Densest packings on the hexagonal diamond lattice that avoid given separations

The infinite hexagonal diamond lattice has sites (1,0,−1), (0,0,0), (0,0,3), (1,0,4), repeated with periods (1,1,0), (−1,2,0) and (0,0,8), with metric R² = 8x² + 8xy + 8y² + z². Each site has an occupation n = 0 or 1. Pairs fall into symmetry classes, and no two particles may form a pair of an excluded class.

class | R² | example | pairs per site
1 | 9 | (1,0,−1) to (0,0,0), Δz = ±1 | 3/2
1′ | 9 | (0,0,0) to (0,0,3), Δz = ±3 | 1/2
2 | 24 | (0,0,0) to (1,1,0), Δz = 0 | 3
2′ | 24 | (0,0,0) to (1,0,4), Δz = ±4 | 3
3 | 25 | (0,0,−5) to (0,0,0) | 1/2
4 | 33 | (0,0,0) to (1,1,3), Δz = ±3 | 3
4′ | 33 | (0,2,−1) to (0,0,0), Δz = ±1 | 3/2
5 | 48 | (0,0,0) to (0,2,4) | 3

Bound the greatest density θ of this hard-core gas, over all configurations, when the excluded classes are {1, 1′, 2, 2′, 3}, {1, 1′, 2, 2′, 3, 4}, {1, 1′, 2, 2′, 3, 4, 4′} or {1, 1′, 2, 2′, 3, 4, 4′, 5}.

An inequality that holds in every state of a small cluster can be averaged over all the cluster's symmetry images. That makes it a linear constraint on θ = ⟨n⟩ in any configuration, periodic or not. Below, a, b, c, … are the values on a cluster's sites, in order, and brackets give the classes of their pairs.

Excluding {1, 1′, 2, 2′, 3}.
On the pair a (1,0,−1), b (0,0,0) [excluded], ⟨(1−a)(1−b)⟩ = 1 − 2θ ≥ 0. Hence θ ≤ 1/2.
On the triangle a (1,0,−1), b (0,0,0), c (1,1,0) [all pairs excluded], only one particle fits, so 1 − 3θ ≥ 0. Hence θ ≤ 1/3.
On a (1,0,−1), b (−1,1,−1), c (0,2,−1), d (0,0,0), e (1,1,0), f (−1,2,0), g (0,0,3), k (1,1,3), l (−1,2,3), m (1,0,4), o (−1,1,4), p (0,2,4), add these lines, whose means follow the arrows:
  −(a + b + c + d + e + f + g + k + l + m + o + p) → −12θ
Over 37 allowed states the least sum is −2, so 1 − 6θ ≥ 0. Hence θ ≤ 1/6.
With particles only where 8x + 3z ≡ 4, 5 mod 24 (12-site cell, space group P321), θ = 1/6 is attained.

Excluding {1, 1′, 2, 2′, 3, 4}.
On a (1,0,−1), b (2,−1,0), c (0,0,0), d (1,1,0), e (2,−1,3), f (0,0,3), g (1,1,3), k (1,0,4) [all pairs excluded], only one particle fits, so 1 − 8θ ≥ 0. Hence θ ≤ 1/8.
With particles only at (0,2,−1), (0,0,3), with periods (0,0,8), (2,2,0), (−2,4,0) (16-site cell, space group P6₃mc), θ = 1/8 is attained.

Excluding {1, 1′, 2, 2′, 3, 4, 4′}. The bound θ ≤ 1/8 still holds.
With the same packing, θ = 1/8 is attained.

Excluding {1, 1′, 2, 2′, 3, 4, 4′, 5}.
On a (1,0,−1), b (−1,1,−1), c (0,2,−1), d (0,0,0), e (1,1,0), f (−1,2,0), g (0,0,3), k (1,1,3), l (−1,2,3) [all pairs excluded], only one particle fits, so 1 − 9θ ≥ 0. Hence θ ≤ 1/9.
With particles only at (1,1,−5), (0,0,0), (2,1,7), (1,0,12), with periods (3,0,0), (0,3,0), (0,0,24) (36-site cell, space group C2/c), θ = 1/9 is attained.

excluded classes | sites in the largest cluster that the bound uses | upper bound | packing's density | gap relative to that density
{1, 1′, 2, 2′, 3} | 12 | 1/6 | 1/6 | 0
{1, 1′, 2, 2′, 3, 4} | 8 | 1/8 | 1/8 | 0
{1, 1′, 2, 2′, 3, 4, 4′} | 8 | 1/8 | 1/8 | 0
{1, 1′, 2, 2′, 3, 4, 4′, 5} | 9 | 1/9 | 1/9 | 0